Ground-state bootstrap of a soft mode with three components

On the whole of ℝ³, with ħ = 1, H = ½(p_x² + p_y² + p_z²) + V and
  V = −0.25(x² + y² + z²) + 0.5(x² + y² + z²)² + 0.5(x²y² + x²z² + y²z²) + 0.25(x² + y² + z²)³ − 3(xy + yz + xz) − 2xyz.
Bound the ground energy E₀ on both sides.

Bounds, including derived ones, are rounded outwards (lower ones down, upper ones up). Widths, growth factors and percentages come from the printed numbers.

Expanded, V = 0.25x⁶ + 0.75x⁴y² + 0.75x⁴z² + 0.75x²y⁴ + 1.5x²y²z² + 0.75x²z⁴ + 0.25y⁶ + 0.75y⁴z² + 0.75y²z⁴ + 0.25z⁶ + 0.5x⁴ + 1.5x²y² + 1.5x²z² + 0.5y⁴ + 1.5y²z² + 0.5z⁴ − 2xyz − 0.25x² − 3xy − 3xz − 0.25y² − 3yz − 0.25z². The ground state is invariant under (y, z) → (z, y) and (x, y) → (y, x). The partial derivatives of V are
  V_x = 1.5x⁵ + 3x³y² + 3x³z² + 1.5xy⁴ + 3xy²z² + 1.5xz⁴ + 2x³ + 3xy² + 3xz² − 2yz − 0.5x − 3y − 3z
  V_y = 1.5x⁴y + 3x²y³ + 3x²yz² + 1.5y⁵ + 3y³z² + 1.5yz⁴ + 3x²y + 2y³ + 3yz² − 2xz − 3x − 0.5y − 3z
  V_z = 1.5x⁴z + 3x²y²z + 3x²z³ + 1.5y⁴z + 3y²z³ + 1.5z⁵ + 3x²z + 3y²z + 2z³ − 2xy − 3x − 3y − 0.5z
Stationarity, ⟨[H, O]⟩ = 0, gives
  O = xp_x: ⟨p_x²⟩ = 1.5⟨x⁶⟩ + 3⟨x⁴y²⟩ + 3⟨x⁴z²⟩ + 1.5⟨x²y⁴⟩ + 3⟨x²y²z²⟩ + 1.5⟨x²z⁴⟩ + 2⟨x⁴⟩ + 3⟨x²y²⟩ + 3⟨x²z²⟩ − 2⟨xyz⟩ − 0.5⟨x²⟩ − 3⟨xy⟩ − 3⟨xz⟩
  O = p_x: 1.5⟨x⁵⟩ + 3⟨x³y²⟩ + 3⟨x³z²⟩ + 1.5⟨xy⁴⟩ + 3⟨xy²z²⟩ + 1.5⟨xz⁴⟩ + 2⟨x³⟩ + 3⟨xy²⟩ + 3⟨xz²⟩ − 2⟨yz⟩ − 0.5⟨x⟩ − 3⟨y⟩ − 3⟨z⟩ = 0
So E₀ = ⟨ε⟩, with ε = x⁶ + 3x⁴y² + 3x⁴z² + 3x²y⁴ + 6x²y²z² + 3x²z⁴ + y⁶ + 3y⁴z² + 3y²z⁴ + z⁶ + 1.5x⁴ + 4.5x²y² + 4.5x²z² + 1.5y⁴ + 4.5y²z² + 1.5z⁴ − 5xyz − 0.5x² − 6xy − 6xz − 0.5y² − 6yz − 0.5z².

Every state has ⟨O†O⟩ ≥ 0, and the ground state also has ⟨O†[H, O]⟩ ≥ 0, as O cannot lower its energy.

Give weight 1 to x, y and z and weight 3 to each momentum. Both conditions, for all O up to a total weight, and stationarity, for products of two such O, form a semidefinite program in the moments. Its least and greatest ⟨H⟩ bound E₀, and its duals are checked exactly. The width between the bounds is relative to the zero-point energy, E₀ − min V ≈ 4.92.

constraints | free moments | lower | upper | width | seconds
⟨V⟩ with position moments only | 22 | −3.2491 | none | — | 0.03
weight 3, without ⟨O†[H, O]⟩ ≥ 0 | 21 | 1.26 | none | — | 0.04
weight 3 (23 operators) | 28 | 1.26 | 2.37 | 0.23 | 0.08
weight 4 (47 operators) | 62 | 1.626 | 1.95 | 0.066 | 0.9
weight 5 (86 operators) | 114 | 1.6622 | 1.83 | 0.034 | 5
weight 6 (150 operators) | 183 | 1.6679390 | 1.701 | 0.0067 | 38

Trial states give E₀ ≤ 1.93 (Hartree product) and E₀ ≤ 1.6679459 (24 oscillator states a variable). The bootstrap's upper bound passes the first at weight 5.

With constraints left out at weight 4, each bound's distance from the opposite end of the best interval, [1.6679390, 1.6679459], grows by the factor in brackets:

restriction | lower | upper
momenta appear in no product | 1.596 (×1.7) | 2.33 (×2.3)
no O above weight 3 mixes variables | 1.47 (×4.7) | 2.32 (×2.3)
no O above weight 3 mixes three variables | 1.620 (×1.1) | 1.98 (×1.1)
⟨O†O⟩ only without momenta | −1.38 (×73) | 2.48 (×2.9)
⟨O†[H, O]⟩ ≥ 0 only to weight 3, stationarity kept | 1.613 (×1.3) | 1.97 (×1.1)

The same constraints bound other means. The further columns are uncertified.

mean of | certified at weight 4 | a loose optimum at weight 3, without ⟨O†[H, O]⟩ ≥ 0 | Hartree product state
x | [−0.19, 0.39] | 0.068 | 0.45
x² | [0.27, 0.38] | 0.41 | 0.37
xy | [0.09, 0.22] | 0.25 | 0.20
x⁴ | [0.20, 0.32] | 0.33 | 0.30
p_x² | [1.14, 1.48] | 1.34 | 1.52

The variance of x is at least 0.117, so the dipole sum rule makes its polarizability at least 4 × 0.117² ≥ 0.054. A Gaussian with variances 0.16, 0.16 and 0.16, centred at (0.45, 0.45, 0.45), gives E₀ ≤ 2.009, above the best upper bound by 6.9% of the zero-point energy. The harmonic approximation min V + ½Σω, with min V ≈ −3.249 and ω ≈ 3.29, 3.29, 4.68, gives 2.381, which is provably too high.